Temple's inequality by Wick ordering in two dimensions

A particle in two dimensions has H = −∇² + V with V = x⁴ + y⁴/2 − x²y/2 + xy²/4 + 4y² (ħ²/2m = 1). E₀ is its lowest energy. Enclose E₀ from the mean and variance of H in a Gaussian.

Bounds are rounded outwards (lower ones down, upper ones up), and energy variances are rounded up. Gaps and percentages come from the rounded numbers as printed.

The ground state is unchanged by every reversal of coordinates that keeps V; let E₁ be the next such level. With V₀ = 9x²/4 + 4y²,
  V − V₀ = (x² − y²/4 − 5/4)² + (7/16)(y² + 2x/7 − 5/7)² + (1/2)(xy − x/2)² + (5/56)(x + 1)² − 15/8
V₀'s first such excited state is the one that grows as x times its Gaussian, at 3/2 + 2 + 3 = 13/2, so E₁ ≥ 13/2 − 15/8 = 37/8 = ρ. If E₁ ≥ ρ, then (H − E₀)(H − ρ) ≥ 0, so a state of mean energy η < ρ and variance σ² gives Temple's bounds η − σ²/(ρ − η) ≤ E₀ ≤ η.

If a Gaussian φ² gives x the variance α, the Wick powers :x²: = x² − α, :x³: = x³ − 3αx and :x⁴: = x⁴ − 6αx² + 3α² are orthogonal, with ⟨(:xⁿ:)²⟩ = n!αⁿ. Mixed powers are their products. In them, the constant term of Hφ/φ is η and the rest gives σ².

Take φ = e^(−x² − y²), with variances (1/4, 1/4). Then
  Hφ/φ = x⁴ + y⁴/2 − x²y/2 + xy²/4 − 4x² + 4
    = :x⁴: + (1/2):y⁴: − (1/2):x²y: + (1/4):xy²: − (5/2):x²: + (3/4):y²: + (1/16):x: − (1/8):y: + 105/32
  σ² = (3/32) + (1/2)²(3/32) + (1/2)²(1/32) + (1/4)²(1/32) + (5/2)²(1/8) + (3/4)²(1/8) + (1/16)²(1/4) + (1/8)²(1/4) ≤ 0.984
with 79% of that from :x²:. So η = 105/32 and E₀ ≥ 105/32 − 0.984/(37/8 − 105/32) > 2.548.

Take φ = e^(−3x²/4 − 9y²/8), with variances (1/3, 2/9). Then
  Hφ/φ = x⁴ + y⁴/2 − x²y/2 + xy²/4 − 9x²/4 − 17y²/16 + 15/4
    = :x⁴: + (1/2):y⁴: − (1/2):x²y: + (1/4):xy²: − (1/4):x²: − (19/48):y²: + (1/18):x: − (1/6):y: + 685/216
  σ² = (8/27) + (1/2)²(128/2187) + (1/2)²(4/81) + (1/4)²(8/243) + (1/4)²(2/9) + (19/48)²(8/81) + (1/18)²(1/3) + (1/6)²(2/9) ≤ 0.362
with 82% of that from :x⁴:. So η = 685/216 and E₀ ≥ 685/216 − 0.362/(37/8 − 685/216) > 2.922.

So 2.922 ≤ E₀ ≤ 3.172, a gap of 8.0% of the zero-point energy. Numerically (uncertified) E₀ ≈ 3.1421. On the same scale the lower bounds 2.548 and 2.922 miss it by 19% and 7.0%, and the upper bounds 3.282 and 3.172 by 4.5% and 0.95%.